Charge transfer with four strictly correlated electrons on 7 sites of a triangular lattice

A finite lattice model has four electrons, at most one per site. Along two unit vectors at 60°, the sites are A (0,0), B (1,0), C (5,0), D (4,1), E (5,1), F (3,2), G (4,2):

  A B       C
           D E
          F G

The Coulomb pair energy 60/r is rounded to w = 60, 35, 30, 17, 17, 15, 14, 13, 12, 11, 11 at squared distances r² = 1, 3, 4, 12, 13, 16, 19, 21, 25, 28, 31. For 0 ≤ x ≤ 0.9 the mean occupations are ρ = A x, B 0.1 + x, C 0.7, D 0.7, E 1 − x, F 0.6, G 0.9 − x. A plan is a mixture of configurations (lists of occupied sites) with these means, and V(x) is the least mean repulsion of any plan.

The pair energies are
   B  C  D  E  F  G
A 60 12 13 11 14 11
B    15 17 13 17 14
C       60 60 30 35
D          60 60 60
E             35 60
F                60

Lower bounds. For a potential u on the sites, let c be the least of repulsion minus summed u over the 35 configurations. Averaging over a plan gives V(x) ≥ c + Σ u_i ρ_i(x), a line of slope u_A + u_B − u_E − u_G. Each u below is optimal at the stated x, and a configuration that attains c is in brackets.
1. At x = 0, u = (0, 9, 120, 175, 150, 120, 150) has c = 215 − 475 = −260 (ADEG) and Σuρ = 564.4 − 291x, so V ≥ 304.4 − 291x.
2. At x = 0.9, u = (0, 10, 18, 51, 15, 22, 16) has c = 177 − 79 = 98 (ABCD) and Σuρ = 91.9 − 21x, so V ≥ 189.9 − 21x.
3. Lines 1 and 2 cross at x ≈ 0.42, where u = (0, 9, 111, 143, 118, 114, 119) has c = 191 − 373 = −182 (ACDG) and Σuρ = 472.2 − 228x, so V ≥ 290.2 − 228x.
4. Lines 1 and 3 cross at x ≈ 0.23, where u = (0, 9, 112, 144, 136, 97, 119) has c = 191 − 375 = −184 (ACDG) and Σuρ = 481.4 − 246x, so V ≥ 297.4 − 246x.
5. Lines 2 and 3 cross at x ≈ 0.48, where u = (0, 9, 25, 57, 29, 28, 30) has c = 174 − 95 = 79 (ABDE) and Σuρ = 131.1 − 50x, so V ≥ 210.1 − 50x.
6. Lines 1 and 4 cross at x ≈ 0.16, where u = (0, 9, 112, 161, 136, 114, 136) has c = 191 − 409 = −218 (ACDG) and Σuρ = 518.8 − 263x, so V ≥ 300.8 − 263x.
7. Lines 2 and 5 cross at x ≈ 0.70, where u = (0, 10, 23, 51, 22, 24, 23) has c = 148 − 57 = 91 (ABCF) and Σuρ = 109.9 − 35x, so V ≥ 200.9 − 35x.
8. Lines 1 and 6 cross at x ≈ 0.13, where u = (0, 9, 120, 169, 144, 114, 144) has c = 191 − 433 = −242 (ACDG) and Σuρ = 545.2 − 279x, so V ≥ 303.2 − 279x.
9. Lines 5 and 7 cross at x ≈ 0.61, where u = (0, 10, 26, 54, 25, 24, 26) has c = 147 − 62 = 85 (ABCG) and Σuρ = 119.8 − 41x, so V ≥ 204.8 − 41x.
10. Lines 2 and 7 cross at x ≈ 0.79, where u = (0, 10, 23, 51, 20, 22, 21) has c = 177 − 84 = 93 (ABCD) and Σuρ = 104.9 − 31x, so V ≥ 197.9 − 31x.
11. Lines 5 and 9 cross at x ≈ 0.59, where u = (0, 10, 26, 58, 29, 28, 30) has c = 174 − 97 = 77 (ABDE) and Σuρ = 132.6 − 49x, so V ≥ 209.6 − 49x.

Upper bounds. At both ends, and wherever the highest line changes, a plan attains it:
x = 0: 0.3 CDEG + 0.3 CEFG + 0.2 DEFG + 0.1 BDEG + 0.1 CDEF costs 0.3·335 + 0.3·280 + 0.2·335 + 0.1·224 + 0.1·305 = 304.4.
Lines 1 and 8, x = 1.2/12 = 0.1: 0.3 CEFG + 0.2 BDEG + 0.2 CDEF + 0.1 ADEG + 0.1 CDEG + 0.1 CDFG costs 0.3·280 + 0.2·224 + 0.2·305 + 0.1·215 + 0.1·335 + 0.1·305 = 275.3.
Lines 8 and 6, x = 2.4/16 = 0.15: 0.3 CEFG + 0.25 BDEG + 0.25 CDEF + 0.1 ACDG + 0.05 ADEG + 0.05 CDFG costs 0.3·280 + 0.25·224 + 0.25·305 + 0.1·191 + 0.05·215 + 0.05·305 = 261.35.
Lines 6 and 4, x = 3.4/17 = 0.2: 0.3 CEFG + 0.2 ACDG + 0.2 BDEG + 0.2 CDEF + 0.1 BDEF costs 0.3·280 + 0.2·191 + 0.2·224 + 0.2·305 + 0.1·202 = 248.2.
Lines 4 and 3, x = 7.2/18 = 0.4: 0.4 ACDG + 0.3 BDEF + 0.2 BCEF + 0.1 CEFG costs 0.4·191 + 0.3·202 + 0.2·170 + 0.1·280 = 199.
Lines 3 and 5, x = 80.1/178 = 0.45: 0.4 ACDG + 0.25 BCEF + 0.25 BDEF + 0.05 ADEF + 0.05 BCFG costs 0.4·191 + 0.25·170 + 0.25·202 + 0.05·193 + 0.05·171 = 187.6.
Lines 5 and 11, x = 0.5: 0.3 ACDG + 0.2 BCEF + 0.2 BDEF + 0.1 ABDE + 0.1 ACDF + 0.1 BCFG costs 0.3·191 + 0.2·170 + 0.2·202 + 0.1·174 + 0.1·189 + 0.1·171 = 185.1.
Lines 11 and 9, x = 4.8/8 = 0.6: 0.3 ABDE + 0.2 ACDF + 0.2 BCFG + 0.1 ACDG + 0.1 BCDF + 0.1 BCEF costs 0.3·174 + 0.2·189 + 0.2·171 + 0.1·191 + 0.1·199 + 0.1·170 = 180.2.
Lines 9 and 7, x = 3.9/6 = 0.65: 0.3 ABDE + 0.25 ACDF + 0.15 BCDF + 0.15 BCFG + 0.1 ABCG + 0.05 BCEF costs 0.3·174 + 0.25·189 + 0.15·199 + 0.15·171 + 0.1·147 + 0.05·170 = 178.15.
Lines 7 and 10, x = 3/4 = 0.75: 0.25 ABDE + 0.25 BCDF + 0.2 ABCF + 0.15 ACDF + 0.1 ABCG + 0.05 ABDG costs 0.25·174 + 0.25·199 + 0.2·148 + 0.15·189 + 0.1·147 + 0.05·175 = 174.65.
Lines 10 and 2, x = 8/10 = 0.8: 0.3 ABCF + 0.2 ABDE + 0.2 BCDF + 0.1 ABCD + 0.1 ABDG + 0.1 ACDF costs 0.3·148 + 0.2·174 + 0.2·199 + 0.1·177 + 0.1·175 + 0.1·189 = 173.1.
x = 0.9: 0.3 ABCD + 0.3 ABCF + 0.2 ABDF + 0.1 ABDE + 0.1 BCDF costs 0.3·177 + 0.3·148 + 0.2·181 + 0.1·174 + 0.1·199 = 171.
Mixing neighbouring plans attains it in between, so V is exact throughout. Its greatest sag below its end-to-end chord is 50.1, and relative to that the largest gap was 25% with 2 lines, 12% with 3 or 4, 2.5% with 5 or 6, 0.68% with 7, 0.44% with 8, 0.29% with 9 and 0.18% with 10.

At a kink two potentials are optimal, so their difference stops a combination of counts n from fluctuating:
x | slope | in every optimal plan
0.1 | −291 → −279 | n(ABC) = 1
0.15 | −279 → −263 | n(ABF) = 1
0.2 | −263 → −246 | n(DFG) = 2
0.4 | −246 → −228 | 17n(F) − n(CD) − 18n(E) = −2, and also n(CDE) = 2
0.45 | −228 → −50 | 86n(AB) − 3n(EG) = 83
0.5 | −50 → −49 | n(BCD) = 2
0.6 | −49 → −41 | n(ABC) = 2
0.65 | −41 → −35 | n(ABF) = 2
0.75 | −35 → −31 | n(EFG) = 1
0.8 | −31 → −21 | n(CEG) = 1
For any bias b between −228 and −50, V(x) − bx is least at x = 0.45.